Relaxation rate of a facilitated spin chain with a softened constraint

In equilibrium the sites of an infinite chain independently hold 0 or 1, with probabilities 1/5 and 4/5. Site i is redrawn at rate 1 if at least one of the sets {i − 1, i + 1}, {i − 1, i + 2} and {i + 1, i + 2} holds only 1's, and at rate 1/10 otherwise. Bound the generator's gap Δ.

All bounds are rounded outwards (lower ones down, upper ones up). The percentage width comes from the printed bounds, as does the percentage after “at least”, which is rounded down.

Minus the generator is H = Σhᵢ, where hᵢ = g(1 − average over site i), and the rate g depends on the context, which is written with a dot for that site. Comparison with independent sites gives Δ ≥ 1/10.

On 2 free sites (in parentheses) between fixed ones, the nonzero blocks of H are
0(00,01,10,11)00: [[8,−4,−4,0], [−1,5,0,−4], [−1,0,5,−4], [0,−1,−1,2]]/50, eigenvalues 0, 1/10 (×2), 1/5
0(00,01,10,11)01 (and 1 more with this spectrum): [[8,−4,−4,0], [−1,5,0,−4], [−1,0,41,−40], [0,−1,−10,11]]/50, characteristic polynomial x(10x − 1)(500x² − 600x + 91), eigenvalues 0, 1/10, (30 − √445)/50, (30 + √445)/50
0(00,01,10,11)10 (and 1 more with this spectrum): [[8,−4,−4,0], [−1,41,0,−40], [−1,0,41,−40], [0,−10,−10,20]]/50, characteristic polynomial x(50x − 41)(50x² − 69x + 10), eigenvalues 0, 0.165, 41/50, 1.22
0(00,01,10,11)11 (and 1 more with this spectrum): [[44,−40,−4,0], [−10,50,0,−40], [−1,0,41,−40], [0,−10,−10,20]]/50, characteristic polynomial x(x − 1)(50x² − 105x + 46), eigenvalues 0, (21 − √73)/20, 1, (21 + √73)/20
1(00,01,10,11)11: [[8,−4,−4,0], [−1,5,0,−4], [−1,0,5,−4], [0,−1,−1,2]]/5, eigenvalues 0, 1 (×2), 2

On 3 free sites, the slowest blocks of H are
0(000,001,010,011,100,101,110,111)00: [[12,−4,−4,0,−4,0,0,0], [−1,9,0,−4,0,−4,0,0], [−1,0,9,−4,0,0,−4,0], [0,−1,−1,42,0,0,0,−40], [−1,0,0,0,9,−4,−4,0], [0,−1,0,0,−1,42,0,−40], [0,0,−1,0,−1,0,6,−4], [0,0,0,−10,0,−10,−1,21]]/50, characteristic polynomial x(10x − 1)(5x − 1)(1250x² − 1275x + 187)(12500x³ − 21000x² + 7405x − 687), eigenvalues 0, 1/10, 0.153, 0.178, 1/5, …
1(000,001,010,011,100,101,110,111)00: [[12,−4,−4,0,−4,0,0,0], [−1,45,0,−4,0,−40,0,0], [−1,0,45,−4,0,0,−40,0], [0,−1,−1,42,0,0,0,−40], [−1,0,0,0,9,−4,−4,0], [0,−10,0,0,−1,51,0,−40], [0,0,−10,0,−1,0,15,−4], [0,0,0,−10,0,−10,−1,21]]/50, eigenvalues 0, 1/10, 0.177, 0.256, 0.646, …

A short certificate, checked exactly, is M = 0.6{h₁,h₂} + 0.4{h₂,h₃} + {h₁,h₃} + ΣᵢΣ_P aᵢ(P) g(P) Pᵢ ≥ 0, where h = Σg(P) P, with one projector P for each context:
context | g | a₁, a₂, a₃ | g − Σa
0·00 | 1/10 | −0.1, 0, −0.03 | 0.23
0·01 | 1/10 | 0.15, −0.25, −0.03 | 0.23
0·10 | 1/10 | −0.12, −0.2, 0.19 | 0.23
0·11 | 1 | 0.57, 0.13, 0.07 | 0.23
1·00 | 1/10 | −0.17, 0, 0.04 | 0.23
1·01 | 1 | 0.35, 0.2, 0.22 | 0.23
1·10 | 1 | 0, 0.55, 0.22 | 0.23
1·11 | 1 | 0.35, 0.15, 0.27 | 0.23
The anticommutators have total weight 1 at each distance up to 2, as in H², and farther terms commute and have products ≥ 0. So the translates of M add up to at most H² − 0.23H, and Δ ≥ 0.23.

Upper bounds. A test function Σₓe^(ikx)uₓ gives Δ ≤ f/S, its Dirichlet form over its variance, per site. Below, [w] is 1 where the string w occurs and 0 elsewhere. For u = [000] at k = 0, f sums probability × rate × |change|² over one direction of each move that contributes: 00(1→0)00 4/3125 × 1/50 × 9; 00(1→0)01 16/3125 × 1/50 × 4; 00(1→0)10 16/3125 × 1/50 × 1; 00(1→0)11 64/3125 × 1/5 × 1; 10(1→0)00 16/3125 × 1/50 × 4; 10(1→0)01 64/3125 × 1/50 × 1; 1(1→0)00 16/625 × 1/50 × 1. S is the Fourier sum of the covariances at all distances, and both come from unrounded values. The best few distinct bounds from each length of string, with k the best multiple of π/2 or π/3 for each u:
u | mean | covariance at distance 0, 1, … | k | S | f | Δ ≤
[0] | 1/5 | 4/25 | 0 | 4/25 | 0.145 | 0.907
[00] | 1/25 | 24/625, 4/625 | 0 | 32/625 | 696/15625 | 87/100
[01] | 4/25 | 84/625, −16/625 | π | 116/625 | 0.187 | 1.01
[000] | 1/125 | 124/15625, 24/15625, 4/15625 | 0 | 36/3125 | 482/78125 | 241/450
[101] | 16/125 | 0.112, −256/15625, 64/15625 | π | 2384/15625 | 11056/78125 | 691/745
[0000] | 1/625 | 0.00160, 0.000317, 24/390625, 4/390625 | 0 | 928/390625 | 2784/1953125 | 3/5
[00000] | 1/3125 | 0.000320, 0.0000639, 0.0000127, 2.46×10⁻⁶, … | 0 | 0.0004788 | 0.0003235 | 0.676
[000000] | 1/15625 | 0.0000640, 0.0000128, 2.56×10⁻⁶, 5.08×10⁻⁷, … | 0 | 0.0000959 | 0.0000724 | 0.755
Optimizing u on 2, 3, 7, 9 sites (2, 4, 64, 256 parameters, 0.5 s) gives Δ ≤ 0.800, 0.499, 0.4409, 0.4403 at k = 0.

Lower bounds. Let εₘ be the least nonzero level of m consecutive terms with the worst fixed boundary. Terms more than 2 apart commute, so their products are ≥ 0, and ‖h‖ ≤ 1. Squaring the block and adding its translates, as Knabe did, then gives Δ ≥ (mεₘ − 2²)/(m − 2), which no length below makes positive. More flexibly, a semidefinite program makes Σᵢⱼhᵢhⱼ/(m − |i − j|) − γΣhᵢ/m + Y⊗1 − 1⊗Y ≥ 0 on the block, where Y acts on the excited states of m − 1 terms, within each class of strings that they connect. Over all translates Y cancels and only distant products are missing, so H² ≥ γH and Δ ≥ γ.
m | largest matrix | εₘ ≥ | that boundary | unknowns in Y | γ | seconds
3 | 8 | 1/10 | 0…00 | 48 | 0.255 | 0.05
4 | 16 | 1/10 | 0…00 | 224 | 0.346 | 0.09
5 | 32 | 1/10 | 0…00 | 960 | 0.427 | 0.6
6 | 64 | 1/10 | 0…00 | 3968 | 0.4375 | 17
7 | 128 | 0.099999 | 0…00 | – | not run | 0.09
8 | 256 | 0.099999 | 0…00 | – | not run | 0.4

What mattered at m = 5. Each version of that inequality is limited by a worst block state (uncertified), whose products at distance 0, 1, … add up to about the best γ, in units of its energy. With Y = 0 it has ≈0, ≈0, ≈0, ≈0, 100% of its energy on successive terms (averaged over degenerate states), whereas Y forces equal shares.
version | % of its energy in the leading contexts | products by distance | γ
Y = 0 | 1·00: 80, 0·00: 20 | 0.1000, ≈0, ≈0, ≈0, ≈0 | 0.0999
no products beyond distance 2 | 0·00: 30, 0·01: 22, 0·10: 21, 1·00: 21, the rest: 6 | 0.152, 0.052, 0.062 | 0.266
full | 0·11: 38, 0·00: 23, 0·01: 14, 1·00: 10, the rest: 15 | 0.524, −0.101, −0.066, 0.039, 0.030 | 0.427

So 0.4375 ≤ Δ ≤ 0.4403, a width of 0.64% of the upper bound. The level ε₈ ≤ 0.100001, with ≈0, ≈0, ≈0, ≈0, ≈0, ≈0, ≈0, 100% of its energy on successive terms (averaged over its degenerate states), lies at least 77% below Δ: the ends put it inside the bulk gap.